Bounds on the magnetization of the Hubbard model on the two-leg ladder at n = 7/8

Spin-½ electrons move on an infinite one-dimensional lattice with sites A and B in each cell. Each cell's bonds, with the far end's cell offset in brackets, are of two types:
  α (legs): A–A(1), B–B(1), with t = 1
  β (rungs): A–B, with t = 0.7
Each site has three bonds.

  H = −Σ_bonds t T_ij + Σ_sites U d_i,

with T_ij = Σ_σ (c†_iσ c_jσ + h.c.), n_i = n_i↑ + n_i↓ and d_i = n_i↑ n_i↓. Here U = 4. There are n = 7/8 electrons per site, or 7/4 per cell. Let m be twice the total Sᶻ per site, and e(m) the lowest energy per site at that m. How large can m be in a ground state, with and without a field term −b m?

Bounds are rounded outwards (lower ones down, upper ones up), and the lines' intercepts down; a tiny safety margin can shift even round values. Percentages come from the printed numbers, and the percentage of saturation is rounded up.

Lower bounds come from Anderson's argument. In a symmetry-averaged state equivalent terms have equal means, so one cell of H − μ Σ n_i − 2bSᶻ has the same mean as any cluster operator h with the same total coefficient for each type of term. That mean is at least the lowest level of h over all particle numbers. All sites are equivalent. The coefficients are optimized on the sites A0 A1 B1 A2, and then on A0 B0 A1 B1 A2 B2 A3 B3, there with T_ij and S_i·S_j allowed on further pairs (S_i the spin at i), in 10 s a point. Sites are named by position, so B1 is site B of cell 1. Upper bounds are from matrix-product states of bond dimension up to 56. The gap between the two is given relative to the energy 0.767 that the lowest trial state gains over uncorrelated sites, filled at random so as to minimize just the on-site terms. These have energy 0.

At m = 1/8, with sites numbered from 1 as listed, the coefficients on four sites, at μ = 1.05 and b = 0.14, round to
  h = −2(T_12 + T_24)/2 − 0.7 T_23 + 1.97(d_1 + d_4)/2 + 5.83 d_2 + 0.2 d_3 − 0.39(n_1 + n_4)/2 − 1.66 n_2 − 0.05 n_3 − 0.1(Sᶻ_1 + Sᶻ_4)/2 − 0.46 Sᶻ_2.
With 0, 1, 2, … electrons the lowest levels are about 0.00, −2.83, −3.913, −3.947, −3.949, −3.73, −3.08, −1.18, 3.80. The proved minimum gives e ≥ [−3.9493 + 1.05 × 1.75 + 0.14 × 0.25]/2 ≥ −1.039. A separate certificate, not shown, has less rounded coefficients, and its own minimum over all particle numbers gives −1.037.

At m = 3/4, the coefficients on four sites, at μ = 1.21 and b = 1.5, round to
  h = −2(T_12 + T_24)/2 − 0.7 T_23 + 2.71(d_1 + d_4)/2 + 4.23 d_2 + 1.06 d_3 − 0.74(n_1 + n_4)/2 − 1.39 n_2 − 0.29 n_3 − 2.29(Sᶻ_1 + Sᶻ_4)/2 − 3 Sᶻ_2 − 0.71 Sᶻ_3.
The levels are about 0.00, −3.76, −4.70, −5.418, −5.420, −4.70, −3.44, −1.88, 3.16. The proved minimum gives e ≥ [−5.4201 + 1.21 × 1.75 + 1.5 × 1.5]/2 ≥ −0.527. A separate certificate with less rounded coefficients gives −0.526.

The table's other lower bounds, including all those on 8 sites, come from separate certificates that are not shown. Unless stated otherwise, what follows uses the better lower bound in each row. Full polarization is m = 7/8. Each certificate holds at every m, as a line of slope b below e(m).
m | lower bound, 4 sites | lower bound, 8 sites | upper bound | gap | the better bound's line
0 | −1.045 | −0.885 | −0.767 | 15% | −0.885
1/8 | −1.037 | −0.875 | −0.760 | 15% | −0.913 + 0.304m
3/8 | −0.958 | −0.764 | −0.677 | 11% | −0.973 + 0.557m
1/2 | −0.840 | −0.680 | −0.616 | 8.3% | −1.031 + 0.702m
5/8 | −0.713 | −0.587 | −0.535 | 6.8% | −1.166 + 0.926m
3/4 | −0.526 | −0.465 | −0.434 | 4.0% | −1.216 + 1.001m
7/8 | −0.338 | −0.338 | −0.312 | 3.4% | –
At full polarization any large enough b will do, so no line is listed.

Without a field, no line may lie above a trial energy at the ground state's m. Here the state with m = 0 reaches −0.767, so m ≤ (−0.767 + 0.973)/0.557 ≤ 0.37. That is 43% of saturation at most. By convexity and spin reversal e(0) is the minimum, so full polarization costs at least −0.338 + 0.767 = 0.429 and at most −0.312 + 0.885 = 0.573 per site. To beat the state with m = 5/8, saturation needs b ≥ (−0.338 + 0.535)/0.25 ≥ 0.788.

In a field, m minimizes e − bm. A line a + sm and a trial value Φ of e − bm then require a + (s − b)m ≤ Φ.
  At b = 0.2 the state with m = 1/8 reaches −0.785, so m ≤ (−0.785 + 1.031)/(0.702 − 0.2) ≤ 0.50.
  At b = 0.4 the state with m = 3/8 reaches −0.827, so m ≤ (−0.827 + 1.166)/(0.926 − 0.4) ≤ 0.65.
  At b = 0.6 the state with m = 1/2 reaches −0.916, so m ≥ (−0.916 + 0.885)/(0 − 0.6) ≥ 0.05 and m ≤ (−0.916 + 1.216)/(1.001 − 0.6) ≤ 0.75.
  At b = 0.8 the state with m = 5/8 reaches −1.035, so m ≥ (−1.035 + 0.973)/(0.557 − 0.8) ≥ 0.25.

Convexity also brackets the field that holds a given m between chords (lower limits under 0.01 are left out):
  m = 1/8: b ≤ (−0.535 + 0.875)/0.5 ≤ 0.68
  m = 3/8: b ≤ (−0.434 + 0.764)/0.375 ≤ 0.88
  m = 1/2: b ≥ (−0.680 + 0.760)/0.375 ≥ 0.21 and b ≤ (−0.312 + 0.680)/0.375 ≤ 0.99
  m = 5/8: b ≥ (−0.587 + 0.677)/0.25 ≥ 0.36 and b ≤ (−0.312 + 0.587)/0.25 ≤ 1.10
  m = 3/4: b ≥ (−0.465 + 0.616)/0.25 ≥ 0.60 and b ≤ (−0.312 + 0.465)/0.125 ≤ 1.23